A strict-correlation bound on the ground state of four dipoles hopping on 9 sites of a square lattice

A finite lattice model has four spin-polarized fermionic dipoles, at most one per site. The sites are A (0,0), B (1,0), C (2,0), D (3,0), E (0,1), F (1,1), G (2,1), H (3,1), J (3,2):

  A B C D
  E F G H
        J

The dipolar pair energy 200/r³ is rounded to w = 200, 71, 25, 18, 9, 7, 6, 4 at squared distances r² = 1, 2, 4, 5, 8, 9, 10, 13. A trap 60r² around G gives the rounded site energies v = A 300, B 120, C 60, D 120, E 240, F 60, G 0, H 60, J 120. With n_i counting the particles on site i, the Hamiltonian is Ĥ = T + Σ v_i n_i + W, where W is the total repulsion and T hops with amplitude −t = −50 along the bonds AB, AE, BC, BF, CD, CG, DH, EF, FG, GH, HJ. E₀ is its lowest eigenvalue.

Bounds are rounded outwards (lower ones down, upper ones up). Gaps come from the printed numbers.

The pair energies are
    B   C   D   E   F   G   H   J
A 200  25   7 200  71  18   6   4
B     200  25  71 200  71  18   9
C         200  18  71 200  71  18
D               6  18  71 200  25
E                 200  25   7   6
F                     200  25  18
G                         200  71
H                             200

Upper bounds. Without hopping, the best configuration (list of occupied sites) is BDGJ, with repulsion 25 + 71 + 9 + 71 + 25 + 71 = 272 and site energy 360, so E₀ ≤ 632. A trial vector from diagonalizing 126 states gives E₀ ≤ 504.93, with ⟨n⟩ = A 0.22, B 0.51, C 0.16, D 0.82, E 0.16, F 0.32, G 0.76, H 0.12, J 0.94 (rounding makes them total 4.01). Gaps are relative to the 127.07 that hopping gains.

Lower bounds. For any potential u, Ĥ = (T + Σ (v_i + u_i) n_i) + (W − Σ u_i n_i). The first part describes free fermions, and is at least the sum of its lowest filled levels, which are rounded down here. The second is classical, and is at least its minimum over the 126 configurations.
1. Take u = 0. The filled levels sum to −78.04 + 15.50 + 39.27 + 62.65 = 39.38. The classical minimum is 142, at BDEJ. So E₀ ≥ 181.38 (gap 255%).
2. Take u = −v, which leaves bare hopping. The filled levels sum to −132.46 − 87.17 − 40.57 − 26.70 = −286.90. The classical minimum is 272 + 360 = 632, at BDGJ. So E₀ ≥ 345.10 (gap 126%).
3. Take the mean field of the trial occupations, Σ_{j≠i} w_ij ⟨n_j⟩, rounded and shifted: u = (71, 122, 361, 40, 63, 234, 175, 421, 0). The filled levels sum to 108.20 + 126.90 + 154.98 + 199.80 = 589.88. The classical minimum is 269 − 1087 = −818, at ACFH. So E₀ ≥ −228.12 (gap 577%).
4. Maximize over u, which is Kohn–Sham theory with the strictly correlated functional, and round: u = (0, 144, 217, 125, 76, 227, 273, 229, 134). The filled levels sum to 142.92 + 191.60 + 231.21 + 249.45 = 815.18. The classical minimum is 269 − 673 = −404, at ACFH (tied with BDGJ, CFHJ and DEGJ). So E₀ ≥ 411.18 (gap 74%).

Before u is rounded, mixtures of the free ground states and of the classical minima share one density, A 0.33, B 0.47, C 0.38, D 0.62, E 0.15, F 0.38, G 0.62, H 0.38, J 0.67 (uncertified). The determinant of the filled levels is itself a trial state, with energy at most 564.5. The gap of 93.75 has two sources: the trial vector lies 34.87 above step 4's sum of levels and 58.88 above its classical minimum. Eight of the vector's likeliest configurations are
configuration | repulsion W | Σu | W − Σu above its minimum | probability
BDGJ | 25 + 71 + 9 + 71 + 25 + 71 = 272 | 676 | 0 | 0.342
ADGJ | 7 + 18 + 4 + 71 + 25 + 71 = 196 | 532 | 68 | 0.098
DFGJ | 18 + 71 + 25 + 200 + 18 + 71 = 403 | 759 | 48 | 0.089
DEGJ | 6 + 71 + 25 + 25 + 6 + 71 = 204 | 608 | 0 | 0.088
BDFJ | 25 + 200 + 9 + 18 + 25 + 18 = 295 | 630 | 69 | 0.067
ADFJ | 7 + 71 + 4 + 18 + 25 + 18 = 143 | 486 | 61 | 0.043
CEGJ | 18 + 200 + 18 + 25 + 6 + 71 = 338 | 700 | 42 | 0.025
ACFJ | 25 + 71 + 4 + 71 + 18 + 18 = 207 | 578 | 33 | 0.019

Changing the hopping, with u optimized anew and each gap relative to that hopping's gain:
t | E₀ ≥, with u = 0 | E₀ ≥, best u | E₀ ≤ | gap
5 | 319.8 | 624.48 | 630.52 | 408%
10 | 313.4 | 608.00 | 626.07 | 305%
50 | 181.3 | 411.18 | 504.93 | 74%
100 | −54.2 | 134.15 | 259.44 | 34%
300 | −1145.8 | −1002.59 | −848.93 | 10%